Boundary terms in a cluster bound for the Kondo lattice model on the zigzag ladder at n = 7/6

Spin-½ electrons move on an infinite one-dimensional lattice. Each site i also has a localized spin ½, labelled i′. The bonds are of two types:
  α (first neighbours): j–(j+1), with t = 1
  β (second neighbours): j–(j+2), with t = −1
Each site has four bonds.

  H = −Σ_bonds t T_ij + Σ_sites J_K S_i·S_i′,

with T_ij = Σ_σ (c†_iσ c_jσ + h.c.), n_i = n_i↑ + n_i↓ and S_i the spin at i. Here J_K = 1. There are n = 7/6 electrons per site, and e is the ground-state energy per site.

Take 3 consecutive sites, numbered 1 to 3. Which equalities between the means of equivalent operators raise its lower bound on e most, starting from equal weights?

Bounds are rounded outwards (lower ones down, upper ones up). Gaps and percentages come from the printed numbers.

Averaging a ground state over the lattice's symmetries keeps its energy and gives equivalent terms equal means. So if a cluster operator h has the same total coefficient, for each type of term, as one cell of H − μ Σ n_i, then e − (7/6)μ = ⟨h⟩, which is at least the lowest level λ of h over all sectors of particle number and Sᶻ. Each bound has its own best μ, and a cluster's means refer to a mixture of the lowest states of h with the right density. The cluster has the bonds α 12 23, β 13. Equal weights give
  h = −0.5(T_12 + T_23) + T_13 + (1/3)(S_1·S_1′ + S_2·S_2′ + S_3·S_3′) − μ[(1/3)(n_1 + n_2 + n_3)],
and e ≥ −2.6731 at μ ≈ −0.48. The largest sector has 56 states. Some of the means that should agree are (uncertified)
  S_1·S_1′ −0.067, S_2·S_2′ −0.325;
  n_1 1.146, n_2 1.209.

Upper bounds come from trial states. Uncorrelated sites, filled at random so as to minimize just the on-site terms, have energy −0.625. A Fermi sea among frozen local spins (hardly any net spin) gives e ≤ −1.6656. Matrix-product states of bond dimension 16, 40 and 100 give e ≤ −1.6579, −1.7134 and −1.7293, the last with Sᶻ = 1/12 per cell. A gap is the distance from a lower bound to −1.7293, relative to the energy −0.625 + 1.7293 = 1.1043 gained over the uncorrelated sites.

If operators F and G are equivalent in the lattice, a multiple of F − G may be added to h, and the best one forces ⟨F⟩ = ⟨G⟩. Below, operators are averaged over the permutations generated by (1 3). We write d_i = n_i↑ n_i↓, X_ij = Σ_σ (c†_iσ c_jσ + h.c.) n_i,−σ and S_ij = ½ c†_i σ c_j + h.c. (σ being the Pauli matrices). For the five types of operator whose means disagree most, among simple ones on up to three orbitals, imposing just the most violated relation gives
  S_1·S_1′ − S_2·S_2′, with mean 0.258: e ≥ −2.6087;
  n_2 S_1·S_1′ − n_1 S_2·S_2′, with mean 0.248: e ≥ −2.6142;
  S_1′·S_12 − S_2′·S_12, with mean 0.185: e ≥ −2.6548;
  n_2 − n_1, with mean 0.063: e ≥ −2.6704;
  d_2 S_1·S_1′ − d_1 S_2·S_2′, with mean 0.061: e ≥ −2.6449.
Each step below makes such trials and keeps the best, reoptimizing all coefficients.
step | F | G | ⟨F⟩, ⟨G⟩ before | both after | lower bound | its rise as a share of the starting gap
1 | S_1·S_1′ | S_2·S_2′ | −0.067, −0.325 | −0.094 | −2.6087 | 6.8%
2 | d_2 S_1·S_2′ | d_1 S_1′·S_2 | 0.0003, −0.047 | 0.0003 | −2.6009 | 0.8%
3 | n_2 | n_1 | 1.211, 1.144 | 1.167 | −2.5980 | 0.3%
4 | n_1 S_2·S_2′ | n_2 S_1·S_1′ | −0.109, −0.131 | −0.108 | −2.5961 | 0.2%
5 | S_1′·S_12 | S_2′·S_12 | −0.026, −0.066 | −0.053 | −2.5960 | 0.01%
6 | S_1·S_2′ | S_1′·S_2 | −0.006, −0.021 | −0.005 | −2.5944 | 0.2%
7 | n_1 S_1′·S_2′ | n_2 S_1′·S_2′ | −0.161, −0.172 | −0.136 | −2.5942 | 0.02%
8 | X_12 | X_21 | 0.523, 0.506 | 0.524 | −2.5941 | 0.01%

Steps 2, 4, 5, 6, 7 and 8 bring in operators that h did not contain. Rounded to three decimals, the final certificate, at μ = −0.826, adds to h
  0.191(S_1·S_1′ − S_2·S_2′) − 0.041(d_2 S_1·S_2′ − d_1 S_1′·S_2) + 0.092(n_2 − n_1) − 0.069(n_1 S_2·S_2′ − n_2 S_1·S_1′) + 0.141(S_1′·S_12 − S_2′·S_12) + 0.24(S_1·S_2′ − S_1′·S_2) + 0.022(n_1 S_1′·S_2′ − n_2 S_1′·S_2′) + 0.012(X_12 − X_21).
With 0, 1, 2, … electrons the lowest levels are about 0.00, −1.03, −1.630, −1.631, −1.630, −0.17, 1.65. The proved minimum gives e ≥ −1.6307 − 0.826 × 7/6 ≥ −2.5944. A separate certificate, not shown, has less rounded coefficients, and its own minimum over all particle numbers gives −2.5941.

Optimizing the weights of H's terms imposes 2 relations and gives −2.6087. Whole families (on any orbitals, primed or not) add to that:
family | more relations | lower bound | share of that gap closed
+ d_k S_i·S_j | 3 | −2.5970 | 1.3%
+ n_k S_i·S_j | 3 | −2.5973 | 1.3%
+ S_i·S_j | 1 | −2.6000 | 1.0%
+ S_k·S_ij | 1 | −2.6058 | 0.3%
+ X_ij | 1 | −2.6059 | 0.3%
+ d_i | 1 | −2.6077 | 0.1%
+ the families on up to two orbitals together | 4 | −2.5994 | 1.1%
+ the families on up to three orbitals together | 11 | −2.5940 | 1.7%
The single families' largest mismatches at the optimized weights are d_2 S_1·S_2′ 0.0003 against d_1 S_1′·S_2 −0.047; n_2 S_1·S_2′ 0.003 against n_1 S_1′·S_2 −0.174; S_1·S_2′ −0.011 against S_1′·S_2 −0.173; S_2′·S_12 −0.069 against S_1′·S_12 −0.146; X_12 0.505 against X_21 0.459; d_1 0.333 against d_2 0.318.
The family n_i d_j, with one relation, gains next to nothing alone and has no row. The last row took 0.1 s from a warm start, and the eight chosen relations reach 99.9% of its gain over their starting point.

The gap 0.8647 of the best bound splits among the terms of H by the difference of their uncertified means:
term | coefficient per site | mean in the bound | in the best trial state | part of the gap
S_i·S_i′ | 1 | −0.1010 | −0.2106 | −0.1096
T_ij on α bonds | −1 | 0.9130 | 0.7999 | 0.1131
T_ij on β bonds | 1 | −1.5800 | −0.7189 | 0.8611
These approximate parts add up to 0.8646.

Result: −2.5940 ≤ e ≤ −1.7293, a gap of 78%. The lower bound comes from adding the families on up to three orbitals together, by a separate certificate that is not shown. The best mean-field energy found, −1.6656, is too high by 0.0637 to 0.9284.